Lowest level of a decomino with free, attractive and repulsive walls

· A · · ·
B C D E F
G H I J ·

In the union of these 10 unit squares, a particle has the energy ∫|∇ψ|² + ∮αψ², so that ∂ψ/∂n + αψ = 0 on the boundary. Here α = 2 along the right of A and the bottom of F; α = −1 along the left of BG, the top of B and the left of A; and α = 0 (free, or Neumann) on every other wall. Bound the lowest eigenvalue λ, in the continuum, and decide its sign. Also bound s = ∫ψ² over the walls with α = −1, for the normalized ground state.

Bounds are rounded outwards (lower ones down, upper ones up). Gaps and the bounds on s come from the printed numbers.

A constant ψ gives λ ≤ (2×2 − 1×4)/10 = 0. Along a straight run of squares, the energy per unit probability is at least the lowest level of an interval with the same length and end coefficients.

direction | runs | length | α at the ends | level ≥
along x | A | 1 | −1, 2 | −0.759
along x | BCDEF | 5 | −1, 0 | −1.001
along x | GHIJ | 4 | −1, 0 | −1.002
along y | ACH | 3 | 0, 0 | 0
along y | BG | 2 | −1, 0 | −1.067
along y | DI, EJ | 2 | 0, 0 | 0
along y | F | 1 | 0, 2 | 1.159

No square's two runs are cheaper than G's, so slicing gives λ ≥ −2.069.

From above, try a piecewise bilinear ψ with these corner values:

 ·  3  1  ·  ·  ·
20  5  1  0  0  0
 8  3  1  0  0  0
 5  2  1  0  0  ·

Summed over A to J, ∫|∇ψ|² = (64 + 994 + 64 + 6 + 0 + 0 + 124 + 16 + 6 + 0)/6 = 637/3 and ∫ψ² = (256 + 3388 + 256 + 12 + 0 + 0 + 790 + 118 + 12 + 0)/36 = 1208/9. The integral of ψ² is 1327/3 where α = −1 and 1 where α = 2. So λ ≤ −513/302 ≤ −1.698.

Hersch's method gives each shared edge its own number p, and adds p∫ψ² over that edge to the energy on one side and −p∫ψ² on the other, which changes nothing in total. Each square then separates into intervals with these Robin coefficients at their ends (α at walls), and λ is at least the lowest square's level. The table gives each interval's two coefficients and its ground state, with rounded constants and coordinates measured within the square, and adds up the exact levels, each rounded down.

square | x ends: ground state | y ends: ground state | level ≥
A | (−1, 2): sinh(0.871(1−x) + 0.47) | (−0.84, 0): cosh(1.07(1−y)) | −0.759 − 1.137 = −1.896
B | (−1, 1.79): sinh(0.894(1−x) + 0.55) | (0.71, −1): cosh(1.05y + 0.82) | −0.800 − 1.100 = −1.900
C | (−1.79, 1.37): cosh(1.80(1−x) + 1.0) | (0.7, 0.84): cos(1.17y − 0.54) | −3.252 + 1.358 = −1.894
D | (−1.37, 1.33): cosh(1.37(1−x) + 2.1) | (0, 0): 1 | −1.885
E | (−1.33, 1.64): sinh(1.31(1−x) + 1.1) | (−0.17, 0): cosh(0.424(1−y)) | −1.712 − 0.181 = −1.893
F | (−1.64, 0): cosh(1.74(1−x)) | (2, 0): cos(1.08(1−y)) | −3.040 + 1.159 = −1.881
G | (−1, 1.04): sinh(0.994(1−x) + 1.9) | (0, −0.71): cosh(0.956y) | −0.988 − 0.915 = −1.903
H | (−1.04, 1.37): sinh(0.996(1−x) + 0.92) | (0, −0.7): cosh(0.948y) | −0.993 − 0.898 = −1.891
I | (−1.37, 1.28): cosh(1.38(1−x) + 1.7) | (0, 0): 1 | −1.895
J | (−1.28, 0): cosh(1.43(1−x)) | (0, 0.17): cos(0.401y) | −2.057 + 0.160 = −1.897

Hence λ ≥ −1.903, set by G. Subdividing tightens this. Each row below uses the optimal p on its grid for the lower bound, and Rayleigh–Ritz with piecewise biquadratic functions for the upper one. The best trial state's kinetic energy is 2.04. Graded parts grow as 1:3:5:… from both ends.

parts per side | numbers p | functions | lower | upper | gap/kinetic energy | time
1 | 12 | 57 | −1.899 | −1.858 | 2.0% | 8 ms
2 equal | 64 | 193 | −1.885 | −1.867 | 0.88% | 20 ms
4 graded | 288 | 705 | −1.8749 | −1.8701 | 0.24% | 30 ms
8 graded | 1216 | 2689 | −1.8720 | −1.8706 | 0.069% | 0.1 s
16 graded | 4992 | 10497 | −1.87110 | −1.87077 | 0.016% | 0.5 s

The attraction pulls λ below zero, which the bilinear trial state is the first to prove.

If α = −1 is changed to β, the old ground state shows that the new level is at most −1.87077 + (β + 1)s.

β | lower | upper | hence
−1.5 | −4.3675 | −4.3667 | s ≤ 5.00
−1.1 | −2.2846 | −2.2839 | s ≤ 4.14
−0.9 | −1.5009 | −1.5003 | s ≥ 3.69
−0.5 | −0.42415 | −0.42387 | s ≥ 2.89

The best biquadratic trial state has s = 3.92, with 56.9% along the left of BG, 41.2% along the top of B and 1.9% along the left of A.